A quantum dot of 13 unit cubes in four layers

Layer 1:
· · · · ·
· · · · ·
· · · · ·
· · A · ·
· · · · ·

Layer 2:
· · B · ·
· · C D E
F · G · ·
H I J · ·
· · · · ·

Layer 3:
· · · · ·
· · · · ·
· · · · ·
· · K · ·
· · L · ·

Layer 4:
· · · · ·
· · · · ·
· · · · ·
· · M · ·
· · · · ·

Layers are stacked along z, with x to the right and y up the page. Bound the lowest eigenvalue λ of the continuum −∇² in the union of A to M, with ψ = 0 on its surface. Then bound the probabilities of some well-occupied cubes.

Bounds, including those on probabilities, are rounded outwards (lower ones down, upper ones up). Gaps and the probabilities' ranges come from the printed bounds.

Enlarging the dot lowers λ, so the enclosing 5×5×4 box gives λ ≥ π²(1/25 + 1/25 + 1/16) ≥ 1.406. The ball of the same volume 13, with a radius just under 1.4587, lies lower too (Faber–Krahn), so λ ≥ π²/1.4587² ≥ 4.638. Along a wall-to-wall chord of length ℓ, the kinetic energy is at least π²/ℓ² per unit probability. Summed over the axis-parallel chords through a point, 1/ℓ² is 1/16 + 1/16 + 1/9 = 17/72 in J; 1/16 + 1/9 + 1 = 169/144 in C; 1/16 + 1/4 + 1 = 21/16 in K; 1/9 + 1/4 + 1 = 49/36 in H; 1/16 + 1 + 1 = 33/16 in A, B, G and M; 1/9 + 1 + 1 = 19/9 in D, E and I; and no less in F and L. So λ ≥ 17π²/72 ≥ 2.330.

A plane section, which costs at least its own lowest level (certified separately), can replace two of the chords. Each cube then pays for its section and for the chord normal to it.

normal | sections and their lower bounds | a cheapest cube | λ ≥
x | ABCGJKLM 7.22; FH 12.33; D, E, I 19.73 | C: 7.22 + π²/9 | 8.31
y | AHIJKM 7.94; CDE 10.96; B, F, G, L 19.73 | J: 7.94 + π²/16 | 8.55
z | BCDEFGHIJ 7.90; KL 12.33; A, M 19.73 | J: 7.90 + π²/16 | 8.51

The inscribed 1×1×4 box AJKM gives λ ≤ 33π²/16 ≤ 20.36. A better trial state mixes the normalized ground states of four boxes, each extended by zero: u₁ on AJKM (1×1×4, level 20.36), u₂ on BCGJ (1×4×1, level 20.36), u₃ on HIJ (3×1×1, level 20.84) and u₄ on KL (1×2×1, level 22.21). Where they overlap, (∫uᵢuⱼ, ∫∇uᵢ·∇uⱼ) is (0.139, 1.55) for u₁u₂; (0.207, 2.41) for u₁u₃; (0.347, 4.51) for u₁u₄; (0.0859, 0.996) for u₂u₃. These are rounded to the safe side, and ψ = 5u₁ + 3u₂ + 3u₃ + 2u₄ has ∫ψ² ≥ 65.8662 and ∫|∇ψ|² ≤ 1195.568, so λ ≤ 18.16.

Hersch's method gives each shared face its own number p, and adds p∫ψ² over that face to the energy on one side and −p∫ψ² on the other, which changes nothing in total. Each cube then separates into intervals with these Robin coefficients at their ends (∞ at walls), and λ is at least the lowest cube's level. The table gives each interval's two coefficients and its ground state, with rounded constants and coordinates measured within the cube, and adds up the exact levels, each rounded down.

cube | x ends: ground state | y | z | level ≥
A | (∞, ∞): sin(πx) | (∞, ∞): sin(πy) | (∞, −2.4): sinh(2.36z) | 9.86 + 9.86 − 5.56 = 14.16
B | (∞, ∞): sin(πx) | (−2.4, ∞): sinh(2.36(1−y)) | (∞, ∞): sin(πz) | 9.86 − 5.56 + 9.86 = 14.16
C | (∞, 2.4): sin(2.36x) | (−1.3, 2.4): sinh(1.23(1−y) + 0.57) | (∞, ∞): sin(πz) | 5.58 − 1.52 + 9.86 = 13.92
D | (−2.4, 2.4): exp(−2.4x) | (∞, ∞): sin(πy) | (∞, ∞): sin(πz) | −5.76 + 9.86 + 9.86 = 13.96
E | (−2.4, ∞): sinh(2.36(1−x)) | (∞, ∞): sin(πy) | (∞, ∞): sin(πz) | −5.56 + 9.86 + 9.86 = 14.16
F | (∞, ∞): sin(πx) | (−2.4, ∞): sinh(2.36(1−y)) | (∞, ∞): sin(πz) | 9.86 − 5.56 + 9.86 = 14.16
G | (∞, ∞): sin(πx) | (−2.4, 1.3): cosh(2.41(1−y) + 0.60) | (∞, ∞): sin(πz) | 9.86 − 5.82 + 9.86 = 13.90
H | (∞, −1.4): sinh(1.14x) | (∞, 2.4): sin(2.36y) | (∞, ∞): sin(πz) | −1.31 + 5.58 + 9.86 = 14.13
I | (1.4, −2.4): cosh(2.41x + 0.66) | (∞, ∞): sin(πy) | (∞, ∞): sin(πz) | −5.81 + 9.86 + 9.86 = 13.91
J | (2.4, ∞): sin(2.36(1−x)) | (∞, 2.4): sin(2.36y) | (2.4, 1.3): cos(1.64z − 0.97) | 5.58 + 5.58 + 2.69 = 13.85
K | (∞, ∞): sin(πx) | (2.4, ∞): sin(2.36(1−y)) | (−1.3, 2.4): sinh(1.23(1−z) + 0.57) | 9.86 + 5.58 − 1.52 = 13.92
L | (∞, ∞): sin(πx) | (∞, −2.4): sinh(2.36y) | (∞, ∞): sin(πz) | 9.86 − 5.56 + 9.86 = 14.16
M | (∞, ∞): sin(πx) | (∞, ∞): sin(πy) | (−2.4, ∞): sinh(2.36(1−z)) | 9.86 + 9.86 − 5.56 = 14.16

Hence λ ≥ 13.85, set by J, which beats the planes' 8.55. Subdividing tightens this. Each row below uses the optimal p on its grid for the lower bound, and Rayleigh–Ritz with piecewise triquadratic functions for the upper one. Graded parts grow as 1:3:5 from both ends.

parts per side | numbers p | functions | lower | upper | gap/upper | time
1 | 12 | 25 | 13.91 | 15.88 | 12% | 10 ms
2 equal | 204 | 459 | 14.27 | 15.59 | 8.5% | 50 ms
4 equal | 2064 | 5047 | 14.76 | 15.42 | 4.3% | 0.5 s
4 graded | 2064 | 5047 | 14.94 | 15.38 | 2.9% | 0.5 s
6 graded | 7452 | 18755 | 15.12 | 15.35 | 1.5% | 2.7 s

Add a potential ±v where the ground state has probability P. As a trial state it gives λ(±v) ≤ λ ± vP, so with λ ≤ 15.35, Hersch's lower bounds on λ(+v) and λ(−v) confine P.

place | v | λ(+v) ≥ | λ(−v) ≥ | proved range of P | best trial state
J | 5 | 17.29 | 11.48 | 38.8% to 77.4% | 62.8%
K | 5 | 15.34 | 13.42 | at most 38.6% | 13.2%
I | 5 | 15.27 | 14.22 | at most 22.6% | 8.5%